Exact dimer ground states of a spin-½ chain with two dimers per cell

Each cell n ∈ ℤ has spins aₙ, bₙ, cₙ and dₙ of length ½ (ħ = 1), in that order. With Tₙ = aₙ + bₙ and Uₙ = cₙ + dₙ,

H = D + λV, D = Σₙ [0.5 Tₙ² + 0.5 Uₙ²], V = Σₙ [cₙ·Tₙ + aₙ₊₁·Tₙ].

Singlets on these dimers have energy 0. Bracket the range −λ₋ ≤ λ ≤ λ₊ in which no state is lower.

Bounds are rounded outwards (lower ones down, upper ones up). Percentages come from the printed bounds.

If C is a spin, or a sum of spins, outside a dimer of total spin T, and has length at most ℓ, then −r T²/2 ≤ C·T ≤ ℓ T²/2, with r = 1 for ℓ = ½ and ℓ + 1 otherwise, the triplet being the worst case. H ≥ 0 as long as each dimer's term in D pays for its terms in λV.

For λ > 0, the terms of V, grouped by dimer, obey (cₙ + aₙ₊₁)·Tₙ ≥ −2 Tₙ²/2, so λ₊ ≥ 1/2. H is also the sum of the translates of

0.5 T₁² + 0.5 U₁² + λ[c₁·T₁ + a₂·T₁],

which on a₁…a₂ first turns negative at |λ| = 0.7388 for total spin ½ and 1.8243 for 3/2 (and no sooner for any other), so λ₊ ≥ 0.738.

Any state with ⟨λV⟩ < 0 wins once |λ| > ⟨D⟩/|⟨V⟩|. Trial states that gained little or nothing are left out. As a product state that repeats every cell, couple b₁ with a₂ to a singlet, so that ⟨b₁·a₂⟩ = −3/4; likewise c₁ with d₁. Per cell this has ⟨D⟩ = 3/4 and ⟨V⟩ = −3/4, so λ₊ ≤ 1. The best state of a finite run, with singlets elsewhere, gives λ₊ ≤ 0.9610 on a₁…d₂ (total spin 1), 0.8934 on a₁…b₃ (1) and 0.8799 on a₁…d₃ (1). Matrix-product states of bond dimension χ give λ₊ ≤ 1.1023/1.3049 ≤ 0.8448 (χ = 4), 0.9096/1.1544 ≤ 0.788 (χ = 8) and 0.8512/1.0853 ≤ 0.7843 (χ = 16). Sharing each term among its copies in a cluster, equally or optimally, gives these lower bounds on λ₊:

best cluster tried of each length | equal shares | optimized | short of 0.7843 by | time
a₁…a₂ | 0.738 | 0.738 | 5.9% | 0.02 s
d₁…a₃ | 0.738 | 0.738 | 5.9% | 0.02 s
c₁…a₃ | 0.649 | 0.738 | 5.9% | 0.03 s
a₁…d₂ | 0.645 | 0.748 | 4.6% | 0.05 s
a₁…a₃ | 0.738 | 0.762 | 2.8% | 0.08 s
d₁…a₄ | 0.738 | 0.762 | 2.8% | 0.2 s
c₁…a₄ | 0.684 | 0.762 | 2.8% | 0.6 s
a₁…d₃ | 0.689 | 0.767 | 2.2% | 5 s

So 0.767 ≤ λ₊ ≤ 0.7843. The lower bound comes from the row a₁…d₃, and the upper from the state with χ = 16, by separate certificates that are not printed.

For λ < 0, the terms of −V, grouped by dimer, obey −(cₙ + aₙ₊₁)·Tₙ ≥ −Tₙ²/2, so λ₋ ≥ 1. H is also the sum of the translates of

0.5 T₁² + 0.5 U₁² + λ[c₁·T₁ + a₂·T₁],

which on a₁…a₂ first turns negative at |λ| = 1.2529 for total spin 3/2 and 2.0000 for 5/2 (and no sooner for any other), so λ₋ ≥ 1.252.

As a product state that repeats every cell, couple b₁ + c₁ (spin 1) with d₁ to total spin ½, pointing up, so that, for example, ⟨b₁·d₁⟩ = −1/2, ⟨bᶻ₁⟩ = 1/3 and ⟨dᶻ₁⟩ = −1/6; point a₁ up. Per cell this has ⟨D⟩ = 7/6 and ⟨V⟩ = 5/6, so λ₋ ≤ 7/5. Finite runs give λ₋ ≤ 1.3669 on a₁…b₃ (total spin 1) and 1.3555 on a₁…d₃ (1). Matrix-product states give λ₋ ≤ 1.18549/0.93095 ≤ 1.2735 (χ = 4) and 1.15573/0.91117 ≤ 1.2685 (χ = 8). Clusters give these lower bounds on λ₋:

best cluster tried of each length | equal shares | optimized | short of 1.2685 by | time
a₁…a₂ | 1.252 | 1.252 | 1.3% | 0.03 s
d₁…a₃ | 1.252 | 1.252 | 1.3% | 0.03 s
c₁…a₃ | 1.150 | 1.252 | 1.3% | 0.04 s
a₁…d₂ | 0.978 | 1.257 | 0.91% | 0.07 s
a₁…a₃ | 1.252 | 1.2617 | 0.54% | 0.1 s
d₁…a₄ | 1.252 | 1.2617 | 0.54% | 0.2 s
c₁…a₄ | 1.188 | 1.2617 | 0.54% | 0.7 s
a₁…d₃ | 1.076 | 1.2632 | 0.42% | 4 s

So 1.2632 ≤ λ₋ ≤ 1.2685. The lower bound comes from the row a₁…d₃, and the upper from the state with χ = 8, by separate certificates that are not printed.